Lowest level of a polyomino of 13 squares with free and hard walls

· A B C ·
· D E · ·
· F G H ·
I J K L M

In the union of these 13 unit squares, a particle has the energy ∫|∇ψ|² + ∮αψ², so that ∂ψ/∂n + αψ = 0 on the boundary. Here α = ∞ (hard, ψ = 0) along the left of I and the bottom of C; and α = 0 (free, or Neumann) on every other wall. Bound the lowest eigenvalue λ, in the continuum. Which shared edges matter most to the lower bound?

Bounds are rounded outwards (lower ones down, upper ones up). Gaps and losses come from the printed bounds.

Along a straight run of squares, the energy per unit probability is at least the lowest level of an interval with the same length and end coefficients.

direction | runs | length | α at the ends | level ≥
along x | ABC, FGH | 3 | 0, 0 | 0
along x | DE | 2 | 0, 0 | 0
along x | IJKLM | 5 | 0, ∞ | 0.0986
along y | ADFJ, BEGK | 4 | 0, 0 | 0
along y | C | 1 | 0, ∞ | 2.4674
along y | HL | 2 | 0, 0 | 0
along y | I, M | 1 | 0, 0 | 0

No square's two runs are cheaper than A's, so slicing gives only λ ≥ 0.

From above, try a piecewise bilinear ψ with these corner values:

 ·  7  5  3  1  ·
 ·  8  7  0  0  ·
 ·  9  9 11 15  ·
 0  7 11 14 16 18
 0  6 11 15 17 18

Summed over A to M, ∫|∇ψ|² = (28 + 148 + 34 + 16 + 372 + 40 + 76 + 82 + 256 + 124 + 76 + 30 + 16)/6 = 649/3 and ∫ψ² = (1654 + 574 + 52 + 2458 + 1806 + 2932 + 4594 + 7096 + 508 + 2818 + 5890 + 8664 + 10720)/36 = 24883/18. So λ ≤ 3894/24883 ≤ 0.1565.

Hersch's method gives each shared edge its own number p, and adds p∫ψ² over that edge to the energy on one side and −p∫ψ² on the other, which changes nothing in total. Each square then separates into intervals with these Robin coefficients at their ends (α at walls), and λ is at least the lowest square's level. The table gives each interval's two coefficients and its ground state, with rounded constants and coordinates measured within the square, and adds up the exact levels, each rounded down.

square | x ends: ground state | y ends: ground state | level ≥
A | (0, 0.22): cos(0.453x) | (−0.1, 0): cosh(0.322(1−y)) | 0.2047 − 0.1035 = 0.1012
B | (−0.22, 1.4): sin(0.786(1−x) + 0.51) | (−0.44, 0): cosh(0.716(1−y)) | 0.6181 − 0.5128 = 0.1053
C | (−1.4, 0): cosh(1.54(1−x)) | (∞, 0): sin(πy/2) | −2.3594 + 2.4674 = 0.1080
D | (0, 0.06): cos(0.243x) | (−0.05, 0.1): cos(0.210y + 0.23) | 0.0588 + 0.0442 = 0.1030
E | (−0.06, 0): cosh(0.247(1−x)) | (−0.18, 0.44): cos(0.408y + 0.42) | −0.0613 + 0.1662 = 0.1049
F | (0, −0.16): cosh(0.411x) | (0.23, 0.05): cos(0.516y − 0.42) | −0.1690 + 0.2662 = 0.0972
G | (0.16, −0.19): cosh(0.247x + 0.77) | (−0.01, 0.18): cos(0.399y + 0.025) | −0.0611 + 0.1590 = 0.0979
H | (0.19, 0): cos(0.423(1−x)) | (−0.08, 0): cosh(0.287(1−y)) | 0.1785 − 0.0822 = 0.0963
I | (∞, −0.96): sin(0.345x) | (0, 0): 1 | 0.1190
J | (0.96, −0.27): sin(0.590x + 0.55) | (0, −0.23): cosh(0.499y) | 0.3486 − 0.2488 = 0.0998
K | (0.27, −0.14): cos(0.297x − 0.74) | (0, 0.01): cos(0.0998y) | 0.0883 + 0.0099 = 0.0982
L | (0.14, −0.1): cos(0.160x − 0.72) | (0, 0.08): cos(0.279y) | 0.0256 + 0.0779 = 0.1035
M | (0.1, 0): cos(0.311(1−x)) | (0, 0): 1 | 0.0967

Hence λ ≥ 0.0963, set by H. Subdividing tightens this. Each row below uses the optimal p on its grid for the lower bound, and Rayleigh–Ritz with piecewise biquadratic functions for the upper one. Graded parts grow as 1:3:5:… from both ends.

parts per side | numbers p | functions | lower | upper | gap/upper | time
1 | 16 | 67 | 0.0999 | 0.1374 | 27% | 10 ms
2 equal | 84 | 239 | 0.1086 | 0.1322 | 18% | 30 ms
4 graded | 376 | 895 | 0.1170 | 0.1276 | 8.3% | 60 ms
8 graded | 1584 | 3455 | 0.1213 | 0.1258 | 3.6% | 0.2 s
16 graded | 6496 | 13567 | 0.1232 | 0.1251 | 1.5% | 0.9 s

The undivided squares give 0.0999 with optimal p. Here one edge at a time is held at p = 0, a plain Neumann cut, and the others are re-optimized.

edge | size of its best p | λ ≥ | loss
L–M | 0.10 | 0 | 0.0999
B–C | 1.40 | 0.0449 | 0.0550
I–J | 0.97 | 0.0476 | 0.0523
B–E | 0.44 | 0.0844 | 0.0155
J–K | 0.28 | 0.0863 | 0.0136
G–H | 0.19 | 0.0896 | 0.0103
K–L | 0.15 | 0.0928 | 0.0071
E–G | 0.19 | 0.0931 | 0.0068
A–B or F–J | 0.22 | 0.0936 | 0.0063
F–G | 0.15 | 0.0972 | 0.0027
H–L | 0.07 | 0.0979 | 0.0020
A–D | 0.10 | 0.0981 | 0.0018
D–F | 0.05 | 0.0995 | 0.0004
D–E | 0.05 | 0.0996 | 0.0003

No other edge costs more than the last row. The largest p, 1.40 at B–C, isn't the most needed: its two squares hold 2.5% of the best trial state, and those of L–M hold 35%.